Onsager's bound for 60 ions in an anisotropic harmonic trap

60 classical point ions move in three dimensions, each of charge q = 1. A pair at distance r has the energy qq′/r, and the trap gives each particle (x² + 9y² + 9z²)/2. Enclose the lowest energy E₀.

Bounds are rounded outwards (lower ones down, upper ones up), and the balanced spring constants down. Gaps come from the printed bounds.

Onsager's idea is to smear each charge over a ball of radius a. By Newton's theorem that can only lower the repulsions, and it adds the self-energy 3q²/(5a). The result is a charged fluid, whose energy is convex in its density, so it can't lie below the fluid's equilibrium.

The fluid. A uniform ellipsoid with charge Q = 60 cancels the trap if its semi-axes have the product 3Q/19 = 180/19 and its depolarizing factors are 1/19, 9/19 and 9/19. The semi-axes X, Y, Z = 6.36492, 1.22001, 1.22001 balance spring constants of 0.99999, 8.99998, 8.99998, just below the true ones, which keeps the bound valid. Its energy is 0.9Q² R_F(X², Y², Z²) = 3240 × 0.37390944 ≈ 1211.467, with Carlson's elliptic integral.

Smearing also raises a particle's trap energy by (19/10)qa². The two costs are least at a³ = (3/19)q, when the ball has the fluid's density, and then total 0.9q²/a. So a = 0.5405, and with the unrounded a each particle costs 1.66515. Subtracting 99.909 gives E₀ ≥ 1111.55.

The best of 300 numerical descents gives 1111.55 ≤ E₀ ≤ 1113.71. Smearing adds 3.506 to each of its second moments Σqx², which the table compares with the fluid's.
axis | fluid's edge | farthest particle | fluid's moment | crystal's | smeared crystal's
x | 6.36 | 5.70 | 486.1 | 480.2 | 483.7
y | 1.22 | 0.75 | 17.86 | 14.54 | 18.05
z | 1.22 | 0.86 | 17.86 | 14.60 | 18.11

Overlapping balls account for 12.4% of the gap (uncertified, from unrounded values): 189 pairs within 1.08, the closest at 0.83. The rest is the smeared crystal's energy above the fluid's. Relative to the correlation energy, 97.76, by which the crystal undercuts the 1211.467 of the fluid, the gap is 2.2%. Other shapes, each at its best size, do no better:
smearing | lower bound | gap
hollow spheres | 1106.56 | 7.3%
Gaussian clouds | 1108.16 | 5.7%

By the virial theorem the trap holds a third of E₀, so in any ground state its energy is between 370.51 and 371.24.